Sturmian bounds for Li₂H₆¹¹⁺ as a piece of the diamond lattice

Nuclei 1–8, of charges 1, 1, 1, 3, 3, 1, 1, 1, are fixed at (0,0,2), (1,1,1), (1,3,3), (2,2,2), (3,3,1), (4,2,0), (4,4,2) and (5,5,1), in units of 0.5/√3. An electron in ℝ³, at distances r₁, …, r₈ from them, has H = −½Δ − 1/r₁ − 1/r₂ − 1/r₃ − 3/r₄ − 3/r₅ − 1/r₆ − 1/r₇ − 1/r₈ in atomic units. We enclose its ground energy E.

Bounds are rounded outwards (lower ones down, upper ones up), and the ratios Mv/v up for E's lower bound and down for its upper one. Gaps and percentages of −E come from the printed bounds.

The point group Ci makes the sites within {1,8}, {2,7}, {3,6} and {4,5} equivalent. The table gives the distances Rᵢⱼ, the potential of the other charges Zⱼ, and ⟨H⟩ (rounded up) in each nucleus's own 1s orbital. Distances, overlaps and matrices are shown rounded, but used unrounded.
site | to 1 | to 2 | to 3 | to 4 | to 5 | to 6 | to 7 | to 8 | Σ Zⱼ/Rᵢⱼ | 1s energy
1 | 0 | 0.5 | 0.957 | 0.816 | 1.26 | 1.41 | 1.63 | 2.06 | 10.9 | −8.07
2 | 0.5 | 0 | 0.816 | 0.5 | 0.816 | 0.957 | 1.26 | 1.63 | 15.4 | −9.18
3 | 0.957 | 0.816 | 0 | 0.5 | 0.816 | 1.26 | 0.957 | 1.41 | 14.5 | −9.09
4 | 0.816 | 0.5 | 0.5 | 0 | 0.5 | 0.816 | 0.816 | 1.26 | 14.5 | −17.6
Site 4 gives E ≤ −17.6, and merging all 12 units of charge gives E ≥ −72.

In the inner product of −½Δ + k²/2, k/rᵢ = Σₙ Pᵢₙ/n, where Pᵢₙ projects on the n² Sturmians of shell n about site i (hydrogen orbitals, all with exponent k). So H ≥ −k²/2 exactly when K = Σ ZᵢPᵢₙ/n is at most k (Birman–Schwinger). Past shell N, replacing 1/n by 1/(N+1) raises K and gives a lower bound on E, while replacing it by 0 gives an upper bound. As Σₙ Pᵢₙ = 1, either leaves a finite matrix.

For N = 1, K ≤ 6 + ½Σ ZᵢPᵢ₁, and that sum's nonzero eigenvalues are those of Mᵢⱼ = S(Rᵢⱼ)Zⱼ, with the overlap S(R) = (1+kR)e^(−kR). For a positive v, the top one lies between the least and greatest (Mv)ᵢ/vᵢ (Collatz–Wielandt). At k = 7.8, S(0.5) = 0.099, S(0.816) = 0.013, S(0.957) = 0.0048, S(1.26) = 0.00059 and the rest are under 0.0005. Here are M, with its columns summed over equivalent sites, and a v:
M | 1,8 | 2,7 | 3,6 | 4,5 | v | Mv/v
1 | 1.000 | 0.099 | 0.005 | 0.040 | 1 | 1.144
2 | 0.099 | 1.001 | 0.017 | 0.335 | 1 | 1.453
3 | 0.005 | 0.017 | 1.001 | 0.335 | 1 | 1.359
4 | 0.013 | 0.112 | 0.112 | 3.298 | 1 | 3.535
So K ≤ 6 + 3.535/2 ≤ 7.8, and E ≥ −30.42.
For the upper bound, K ≥ Σ ZᵢPᵢ₁. At k = 4.4, S(0.5) = 0.355, S(0.816) = 0.126, S(0.957) = 0.077, S(1.26) = 0.026, S(1.41) = 0.014, S(1.63) = 0.0062 and S(2.06) = 0.0012. Here are M, with its columns summed over equivalent sites, and a v:
M | 1,8 | 2,7 | 3,6 | 4,5 | v | Mv/v
1 | 1.001 | 0.361 | 0.092 | 0.457 | 0 | –
2 | 0.361 | 1.026 | 0.204 | 1.443 | 2 | 4.836
3 | 0.092 | 0.204 | 1.026 | 1.443 | 2 | 4.836
4 | 0.152 | 0.481 | 0.481 | 4.064 | 5 | 4.448
So K reaches 4.448 ≥ 4.4, and E ≤ −9.68.

More shells, with k tuned, give these bounds in interval arithmetic. Only functions invariant under Ci are needed, as the ground state is positive.
N | functions | tail 12/(N+1) | lower | upper | gap/(−E) | time
1 | 4 | 6 | −29.5 | −10.0 | 100% | 30 ms
2 | 20 | 4 | −21.9 | −14.4 | 38% | 20 ms
3 | 56 | 3 | −20.3 | −17.2 | 16% | 30 ms
4 | 120 | 12/5 | −19.9 | −18.5 | 7.2% | 50 ms
6 | 364 | 12/7 | −19.63 | −19.34 | 1.5% | 0.2 s
8 | 816 | 4/3 | −19.59 | −19.46 | 0.67% | 1.4 s
10 | 1540 | 12/11 | −19.563 | −19.503 | 0.31% | 3.8 s
From N = 6 to 10 the gap falls like N^−3.1. The upper bound passes site 4's −17.6 by N = 4. An uncertified Ritz calculation in 398 Gaussians gives −19.541.

A cut only misprices the weight beyond it. Here, uncertified, are the N = 10 trial state's weights ⟨Pᵢₙ⟩ in percent, the Gaussians' ⟨1/rᵢ⟩ = −∂E/∂Zᵢ, and the same derivative of the N = 2 lower bound.
site | n=1 | 2 | 3 | 4 | 5 | 6 | n>6 | ⟨1/rᵢ⟩ | at N=2
1 | 0.4 | 3.7 | 16.0 | 30.3 | 25.7 | 11.3 | 12.6 | 0.996 | 1.76
2 | 5.7 | 25.2 | 38.8 | 19.9 | 5.0 | 2.0 | 3.4 | 1.60 | 2.01
3 | 5.2 | 25.1 | 39.7 | 19.9 | 4.8 | 1.9 | 3.4 | 1.59 | 2.00
4 | 49.4 | 33.4 | 12.7 | 2.5 | 0.8 | 0.3 | 0.9 | 3.03 | 3.81
So ⟨−½Δ⟩ ≈ −19.54 + 2×0.996 + 2×1.60 + 2×1.59 + 6×3.03 ≈ 7.0. Cutting only some sites from 8 shells to 2 drops the lower bound from −19.59 to −20.56 for {1,8} (5.0% of −E), −19.91 for {2,7} (1.6%), −19.91 for {3,6} (1.6%) and −19.78 for {4,5} (0.97%).

Multiplying every length by t, at N = 8, with the nuclear repulsion U ≥ 84.15/t:
t | E | gap/(−E) | E + U at least
0.25 | [−42.283, −42.252] | 0.073% | 294
0.5 | [−29.771, −29.719] | 0.17% | 138
0.75 | [−23.445, −23.366] | 0.34% | 88.7
1 | [−19.59, −19.46] | 0.67% | 64.5
1.25 | [−16.97, −16.80] | 1.0% | 50.3
1.5 | [−15.07, −14.86] | 1.4% | 41.0
2 | [−12.54, −12.18] | 3.0% | 29.5
E rises with t (Lieb–Simon), so each row's lower bound holds out to the next, starting from −72 at t = 0. That keeps E + U above Li²⁺'s −4.5 for all t ≤ 2.